14 strictly correlated dipoles in a dome-shaped dot

In the continuous plane, 14 dipoles have a density ρ ∝ (1 − r²/4) for r < 2. Pairs at distance d repel with w = 1/d³. V is the least mean repulsion of any plan, a joint distribution of the 14 positions with density ρ.

Bounds on V are rounded outwards (lower ones down, upper ones up), and percentages come from the printed numbers unless stated otherwise.

A first bound uses only ∫r²ρ = 14·(4/3) = 56/3. As Σ_{i<j} d² = 14Σ|r_i|² − |Σr_i|², the mean d² of the 91 pairs is at most (2/13)·(56/3) ≈ 2.872, and since w is falling and convex in d², V is at least 91 times w at that d²: V ≥ 18.6.

Upper bounds. The mean number N(r) within r is 1, 2, … at r = 0.381, 0.545, 0.674, 0.787, 0.890, 0.988, 1.08, 1.18, 1.27, 1.36, 1.47, 1.58, 1.71. Cut ρ into 2800 thin annuli of equal weight, deal them into 200 equally likely configurations, optimize each one's angles and rotate it at random. Placing dipoles at N(r) = t, 1 + t, 2 + t, … for 0 < t < 1 gives V ≤ 65.98, the zigzag t, 2 − t, 2 + t, 4 − t, 4 + t, … gives 65.03, and annealing the deal gives 64.52 (9 s).

Lower bounds. Suppose w ≥ g = u(r) + u(r′) + Σ_{l≤L} K_l(r, r′) cos lθ at all radii and mutual angles θ, where each kernel K_l is positive semidefinite. Summed over all pairs and self-pairs, its term is a sum of squared multipole moments, which average at least those of ρ (zero for l > 0). So V ≥ 13∫ρu + ½∬ρρK₀ − ½Σ∫ρK_l(r, r). A semidefinite program finds g in 20 radial splines, and interval arithmetic checks it everywhere, lowering it slightly where needed. Gaps to the best plan are relative to its repulsion:
L | unknowns | V ≥ | gap | time | g at r = r′ = 1.1
0 | 210 | 18.74 | 71% | 4 s | 0.094
1 | 420 | 36.59 | 43% | 6 s | 0.260 + 0.301 cos θ
2 | 630 | 49.01 | 24% | 6 s | 0.502 + 0.750 cos θ + 0.342 cos 2θ
3 | 840 | 56.93 | 12% | 6 s | 0.792 + 1.264 cos θ + 0.763 cos 2θ + 0.311 cos 3θ
4 | 1050 | 61.20 | 5.1% | 7 s | 1.073 + 1.743 cos θ + 1.147 cos 2θ + 0.615 cos 3θ + 0.232 cos 4θ
6 | 1470 | 63.88 | 0.99% | 8 s | 1.466 + 2.406 cos θ + 1.704 cos 2θ + 1.057 cos 3θ + 0.568 cos 4θ + 0.248 cos 5θ + 0.067 cos 6θ
8 | 1890 | 64.02 | 0.77% | 12 s | 1.524 + 2.502 cos θ + 1.785 cos 2θ + 1.130 cos 3θ + 0.627 cos 4θ + 0.293 cos 5θ + 0.103 cos 6θ + 0.021 cos 7θ + 0.001 cos 8θ
12 | 2730 | 64.04 | 0.74% | 21 s | 1.525 + 2.501 cos θ + 1.779 cos 2θ + 1.126 cos 3θ + 0.627 cos 4θ + 0.294 cos 5θ + 0.105 cos 6θ + 0.023 cos 7θ + 0.002 cos 8θ + 0.002 cos 9θ + 0.005 cos 10θ + 0.005 cos 11θ + 0.002 cos 12θ

So 64.04 ≤ V ≤ 64.52. What follows is uncertified. In the best plan, multipole fluctuations account for 4% of the unrounded gap (l = 0), 11% (l = 1), 9% (l = 2), 5% (l = 3), 2% (l = 4), 2% (l = 5), 2% (l = 6) and 3% (l = 7). The rest is any other l, w − g on the plan's pairs, and discretization.

The bound's derivative approximates the Kantorovich potential v = δV/δρ; a trap −v would balance the repulsion. The last three columns are averages over the best plan, for a dipole at r and for the count within r:
r | N(r) | ρ | v − v(1.9) | outward force | distance to nearest neighbour | count's variance
0.17 | 0.20 | 2.2 | 20.5 | 3.9 | 0.69 | 0.2
0.29 | 0.58 | 2.2 | 20.0 | 6.3 | 0.72 | 0.2
0.55 | 2.04 | 2.1 | 17.6 | 11 | 0.70 | 0.5
0.73 | 3.48 | 1.9 | 15.3 | 14 | 0.71 | 0.2
0.88 | 4.90 | 1.8 | 13.1 | 16 | 0.73 | 0.7
1 | 6.12 | 1.7 | 11.0 | 17 | 0.74 | 0.3
1.1 | 7.19 | 1.6 | 9.32 | 18 | 0.76 | 0.3
1.3 | 9.33 | 1.3 | 6.06 | 15 | 0.82 | 1.3
1.4 | 10.36 | 1.1 | 4.65 | 13 | 0.83 | 0.5
1.6 | 12.19 | 0.80 | 2.32 | 10 | 0.88 | 1.0
1.8 | 13.49 | 0.42 | 0.642 | 7.1 | 0.96 | 0.4
1.9 | 13.87 | 0.22 | 0 | 5.9 | 1.0 | 0.2

How closely the rounded series for g follow w at r = r′ = 1.1 (rounded and not yet lowered, they can slightly exceed it):
θ | w | L = 1 | L = 2 | L = 4 | L = 12
15° | 42.232 | 0.551 | 1.523 | 4.301 | 6.648
30° | 5.417 | 0.521 | 1.323 | 3.040 | 3.895
45° | 1.676 | 0.473 | 1.032 | 1.639 | 1.677
60° | 0.751 | 0.411 | 0.706 | 0.640 | 0.709
75° | 0.416 | 0.338 | 0.400 | 0.212 | 0.412
90° | 0.266 | 0.260 | 0.160 | 0.158 | 0.267
105° | 0.188 | 0.182 | 0.012 | 0.179 | 0.186
120° | 0.145 | 0.110 | −0.044 | 0.127 | 0.142
150° | 0.104 | −0.001 | 0.023 | 0.021 | 0.104
180° | 0.094 | −0.041 | 0.094 | 0.094 | 0.094

Each program's dual is a relaxed pair distribution. In any plan 14 + 2⟨Σ_{i<j} cos lθ⟩ is a mean square, but these distributions need to keep it nonnegative only for l ≤ L:
l | L = 1 | L = 2 | L = 4 | L = 12 | plan
1 | 0.7 | 0.1 | 0.4 | 0.6 | 0.6
2 | −162 | 1.6 | 0.2 | 0.4 | 0.9
3 | 49 | −150 | 1.8 | 0.6 | 0.8
4 | 179 | 61 | 7 | 5 | 5
5 | −42 | 28 | −104 | 8 | 9
6 | −133 | 150 | 76 | 4 | 4